A one-dimensional complex ABCD with contact forces

The real line holds one particle A of mass 3 and charge −1, one particle B of mass 9 and charge 1, one particle C of mass 1 and charge −1 and one particle D of mass 3 and charge 1. H = Σpᵢ²/2mᵢ + Σgᵢⱼδ(xᵢ − xⱼ) over six pairs (ħ = 1), with the charges' products g(AB) = −1, g(AC) = 1, g(AD) = −1, g(BC) = −1, g(BD) = 1 and g(CD) = −1. Is ABCD stable, and where is the bottom E of its spectrum?

Decimal bounds are rounded outwards (lower ones down, upper ones up). Percentages come from the printed bounds.

A pair of reduced mass μ has the cusp exp(−κ|x|), with κ = −μg: κ(AB) = 1 × 9/4 = 9/4, κ(AC) = −1 × 3/4 = −3/4, κ(AD) = 1 × 3/2 = 3/2, κ(BC) = 1 × 9/10 = 9/10, κ(BD) = −1 × 9/4 = −9/4 and κ(CD) = 1 × 3/4 = 3/4. So AB is bound at −½ × 9/4 × 1 = −9/8, AD is bound at −½ × 3/2 × 1 = −3/4, BC is bound at −½ × 9/10 × 1 = −9/20 and CD is bound at −½ × 3/4 × 1 = −3/8.

Hall–Post: the internal kinetic energy is the sum of the pairs' relative ones with weights (mᵢ + mⱼ)/16, and each weight divides that pair's energy. Dropping the AC and BD repulsion leaves E ≥ −(9/8)/(3/4) − (3/4)/(3/8) − (9/20)/(5/8) − (3/8)/(1/4) = −143/25 = −5.7200.

Barta: E is at least the least Hψ/ψ of any positive ψ. The product ψ of the six cusps cancels every δ, and decays in each gap at the rate a = Σκ of the pairs spanning it. With vᵢ = −∂ᵢ ln ψ/mᵢ, the twelve orderings up to reflection have
ordering | a | v | Hψ/ψ = −Σ½mv²
ABCD | 3, −3/5, 0 | −1, 2/5, −3/5, 0 | −12/5
ABDC | 3, −3/5, 9/10 | −1, 2/5, −1/2, 9/10 | −3
ACBD | 3, 27/5, 0 | −1, −12/5, 3/5, 0 | −6
ACDB | 3, 27/5, 9/10 | −1, −12/5, 3/2, 1/10 | −39/5
ADBC | 3, 0, 9/10 | −1, 1, −1/10, 9/10 | −69/20
ADCB | 3, 0, 9/10 | −1, 1, −9/10, 1/10 | −69/20
BACD | 9/10, −3/5, 0 | −1/10, 1/2, −3/5, 0 | −3/5
BADC | 9/10, −3/5, 9/10 | −1/10, 1/2, −1/2, 9/10 | −6/5
BCAD | 9/10, 0, 0 | −1/10, 9/10, 0, 0 | −9/20
BDAC | 9/10, 27/5, 9/10 | −1/10, −3/2, 3/2, 9/10 | −36/5
CABD | 9/10, 27/5, 0 | −9/10, −3/2, 3/5, 0 | −27/5
CBAD | 9/10, 0, 0 | −9/10, 1/10, 0, 0 | −9/20
The least value, in ACDB, proves E ≥ −39/5 = −7.8000. The rate between AB and CD is −3/5, so ψ is not normalizable and is no trial state.

The v need not be a gradient. Squaring ∂ᵢ + mᵢvᵢ proves E ≥ −max Σ½mv² whenever the separation speeds of two neighbours, before and after their exchange, add up to at least −2g: 2 for AB, −2 for AC, 2 for AD, 2 for BC, −2 for BD and 2 for CD. The optimum rounds to this, with v reversed and negated in mirror images.
ordering | v | Σ½mv²
ABCD | −0.98, 0.08, −0.05, 0.73 | 2.27
ABDC | −0.93, 0.31, −0.3, 0.92 | 2.288
ACBD | −0.35, −1.81, 0.32, 0 | 2.2826
ACDB | −0.2, −1.64, 0.76, 0 | 2.2712
ADBC | −0.75, 0.74, −0.12, 1.04 | 2.27075
ADCB | −0.99, −0.04, −0.44, 0.4 | 2.28935
BACD | −0.38, 0.56, −0.61, 0.8 | 2.26625
BADC | −0.44, 0.32, 0.59, 1.18 | 2.24315
BCAD | −0.37, 0.74, −0.09, 0.96 | 2.2844
BDAC | 0, −0.91, 0.82, 0.26 | 2.28455
CABD | −0.46, −1, 0.39, 0.01 | 2.2904
CBAD | −1.16, −0.27, 0.34, 0.85 | 2.258
In ABDC, for instance, AB has 1.24 + 0.76 = 2 with BADC, BD has −0.61 − 0.86 = −1.47 with ADBC and DC has 1.22 + 0.78 = 2 with ABCD. Hence E ≥ −2.2904.

For an upper bound, let the rate in a gap depend freely on the two groups that it separates: a = 2.7 for A–BCD, 2.4 for B–ACD, 0.99 for C–ABD, 1.3 for D–ABC, 0.85 for AB–CD, 4.6 for AC–BD and 1.7 for AD–BC.
ordering | probability | v | Σ½mv² | contacts Σga
ABCD | 0.1132 | −0.9, 37/180, −0.45, 13/30 | 1.788 | −2.7 − 0.85 − 1.3 = −4.85
ABDC | 0.1487 | −0.9, 37/180, −7/150, 0.99 | 1.898 | −2.7 + 0.85 − 0.99 = −2.84
ACBD | 0.0209 | −0.9, −1.9, 11/30, 13/30 | 3.907 | 2.7 − 4.6 + 1.3 = −0.6
ACDB | 0.0113 | −0.9, −1.9, 11/15, 4/15 | 4.147 | 2.7 − 4.6 + 2.4 = 0.5
ADBC | 0.0744 | −0.9, 1/3, 71/900, 0.99 | 1.900 | −2.7 + 1.7 − 0.99 = −1.99
ADCB | 0.0307 | −0.9, 1/3, −0.7, 4/15 | 1.947 | −2.7 − 1.7 − 2.4 = −6.8
BACD | 0.1274 | −4/15, 31/60, −0.45, 13/30 | 1.103 | −2.4 + 0.85 − 1.3 = −2.85
BADC | 0.1673 | −4/15, 31/60, −7/150, 0.99 | 1.214 | −2.4 − 0.85 − 0.99 = −4.24
BCAD | 0.0637 | −4/15, 0.7, 2/15, 13/30 | 0.8733 | −2.4 + 1.7 − 1.3 = −2
BDAC | 0.0309 | −4/15, −11/15, 361/300, 0.99 | 3.789 | 2.4 − 4.6 + 0.99 = −1.21
CABD | 0.0571 | −0.99, −361/300, 11/30, 13/30 | 3.549 | 0.99 − 4.6 + 1.3 = −2.31
CBAD | 0.1544 | −0.99, −71/900, 2/15, 13/30 | 0.8264 | −0.99 − 1.7 − 1.3 = −3.99
The unrounded entries give E ≤ −1.6591, and sums of 3, 8 and 24 such functions give −1.7159, −1.7618 and −1.7837 (1.2 s).

Against E ≤ −1.7837, relative gaps are 221% for Hall–Post, 337% for Barta and 28% for the unrounded v, whose bound is −2.2743 (30 ms). Dropping the AC repulsion lowers that to −2.873. Dropping the BD repulsion lowers that to −2.670.

The same bound on the fragments gives thresholds of at least −1.8041 for C + ABD, −3/2 for AB + CD, at least −1.2156 for D + ABC, −6/5 for AD + BC, at least −0.9772 for A + BCD, at least −0.9235 for B + ACD and 0 for AC + BD. The upper bound is not below the value for C + ABD, so stability is left open.